Two-sided bounds on the π ionization energies of 2,1,3-benzothiadiazole

2,1,3-Benzothiadiazole, C₆H₄N₂S, has the SMILES c1ccc2nsnc2c1, whose order numbers its heavy atoms. It is held planar, with these (y, z) in Å and their images under y → −y: C1 (0.72, −1.50), C3 (−1.44, −0.33), C4 (−0.72, 0.90), N5 (−1.24, 2.14), S6 (0, 3.15). Hydrogens lie on the outer bisectors, with C–H = 1.09 Å. Ĥ is the Coulomb Hamiltonian of 8 of its 10 valence π electrons (62 electrons in all are frozen) in 8 orbitals: π₂² π₃² π₄² π₅² of Hartree–Fock (RHF) in cc-pVDZ, and the 4 virtual π combinations closest to the STO-3G space. Its rounded integrals define a finite-basis problem, not the continuum one. Energies are in eV, with totals counted from E(RHF) = −735.951 Eh. The Fock levels are π₂ −13.21 (21% each on C1 and C2), π₃ −12.19 (28% each on N5 and N7), π₄ −9.29 (34% on S6), π₅ −8.84 (26% each on C3 and C9), π₆ 2.96 (21% each on N5 and N7), π₇ 6.82 (23% each on C1 and C2), π₈ 7.07 (23% each on C3 and C9) and π₉ 12.25 (18% each on C4 and C8). Percentages are uncertified weights of orbitals on atoms and, below, of vectors in excitations i → a of the RHF determinant (only the largest are listed).

ψ is the lowest of 900 ¹A₁ states (in C₂v). Bound the vertical ionization energies I₁ ≤ I₂ ≤ …, counted within each symmetry, to ²A₂ and ²B₁ states of C₆H₄N₂S⁺ in the same orbitals, with trial spaces of up to n + 1 holes and n particles (1h, 2h1p, …) and sharp floors under higher levels. Bounds are rounded outwards. Widths are taken from the printed bounds; other table entries, intermediate steps and diagnostics use unrounded values.

As exceptions, the intervals for I + ε and comparisons between bounds come from the printed numbers. In the tables, the Ritz value θ₁ is an upper bound, and so is rounded up.

A converged Temple bound fixes ψ's energy at −2.2073. Counted from there, Ritz values θ_j are upper bounds on I_j. Let W be the Gram matrix of their residuals, with W₁₁ = σ₁². Let β_m be level m + 1, rounded down after an untimed diagonalization and proved by a Cholesky factorization, so that I_(m+1) ≥ β_m. If θ_m < β_m, the eigenvalues of the m×m matrix θ_j δ_jk − W_jk/√((β_m − θ_j)(β_m − θ_k)) are lower bounds on I₁ to I_m (Lehmann; Temple for m = 1).

²A₂ has 1176 states, beginning with 88% π₅ hole, 81% π₃ hole, 67% π₄ π₅ → π₆ and 46% π₄ π₅ → π₆, and β₁ = 11.87, β₂ = 14.41 and β₃ = 15.73. The bare π₅ hole has θ = 8.841 + 2.207, and 24% of its variance is from 2h1p terms; its largest part is 5.7% π₃² π₅ → π₆². At 3h2p, θ₁ = 9.090, θ₂ = 12.046, W₁₁ = 4.271, W₂₂ = 5.559 and |W₁₂| = 0.3391. Temple gives I₁ ≥ 9.090 − 4.271/(11.87 − 9.090) ≈ 7.55. For m = 2 the diagonal is 9.090 − 4.271/5.320 = 8.29 and 12.046 − 5.559/2.364 = 9.69, and the coupling 0.3391/√(5.320×2.364) = 0.0956, so I₁ ≥ 8.28 and I₂ ≥ 9.70.
space | size | ms | θ₁ | σ₁ | I₁ ≥ (m = 1) | I₁ ≥ (m = 2) | I₁ ≥ (m = 3) | I₂ without β₁
1h | 2 | 2 | 11.05 | 6.43 | −39.24 | −4381 | – | [−1.24, 14.41]
2h1p | 34 | 3 | 10.28 | 5.47 | −8.43 | −19.81 | – | [3.05, 13.46]
3h2p | 206 | 4 | 9.09 | 2.07 | 7.55 | 8.28 | −21.85 | [9.70, 12.05]
4h3p | 588 | 19 | 9.01 | 1.31 | 8.40 | 8.68 | 8.75 | [11.26, 11.94]
5h4p | 970 | 78 | 8.969 | 0.300 | 8.937 | 8.952 | 8.955 | [11.844, 11.873]
6h5p | 1142 | 110 | 8.9676 | 0.132 | 8.9615 | 8.9643 | 8.9650 | [11.8634, 11.8715]
At 6h5p, m = 3 is 2.3 times as tight as Temple. At 3h2p, m = 3 is 20 times looser than Temple.

²B₁ has 1176 states, beginning with 88% π₄ hole, 68% π₂ hole, 54% π₅² → π₆ and 40% π₅² → π₈, and β₁ = 12.20, β₂ = 14.03 and β₃ = 15.73. The bare π₄ hole has θ = 9.295 + 2.207, and 17% of its variance is from 2h1p terms; its largest part is 8.8% π₃ π₄ π₅ → π₆ π₈. At 3h2p, Temple gives I₁ ≥ 9.432 − 2.226²/(12.20 − 9.432) ≈ 7.64.
space | size | ms | θ₁ | σ₁ | I₁ ≥ (m = 1) | I₁ ≥ (m = 2) | I₁ ≥ (m = 3) | I₂ without β₁
1h | 2 | 2 | 11.51 | 6.55 | −49.89 | – | – | ≤ 15.42
2h1p | 34 | 2 | 10.94 | 5.86 | −16.23 | −225 | −417 | [−0.11, 13.89]
3h2p | 206 | 3 | 9.44 | 2.23 | 7.64 | 7.48 | −1.92 | [8.64, 12.48]
4h3p | 588 | 16 | 9.37 | 1.65 | 8.39 | 8.74 | 8.92 | [11.49, 12.28]
5h4p | 970 | 73 | 9.298 | 0.338 | 9.258 | 9.273 | 9.279 | [12.158, 12.208]
6h5p | 1142 | 120 | 9.2963 | 0.199 | 9.2826 | 9.2879 | 9.2901 | [12.193, 12.206]
At 6h5p, m = 3 is 2.2 times as tight as Temple. At 3h2p, m = 3 is 6.3 times looser than Temple.

The best bounds, including those from β, compare with Koopmans' theorem (ε is the Fock level, as rounded) as follows, for the distinct tabulated levels enclosed to within 2 eV:
state | largest part | I | width/I | Koopmans' −ε | I + ε
1 ²A₂ | 88% π₅ hole | [8.9650, 8.9676] | 0.029% | 8.84 | [0.1250, 0.1276]
1 ²B₁ | 88% π₄ hole | [9.2901, 9.2963] | 0.067% | 9.29 | [0.0001, 0.0063]
2 ²A₂ | 81% π₃ hole | [11.87, 11.8715] | 0.013% | 12.19 | [−0.3200, −0.3185]
2 ²B₁ | 68% π₂ hole | [12.20, 12.206] | 0.049% | 13.21 | [−1.010, −1.004]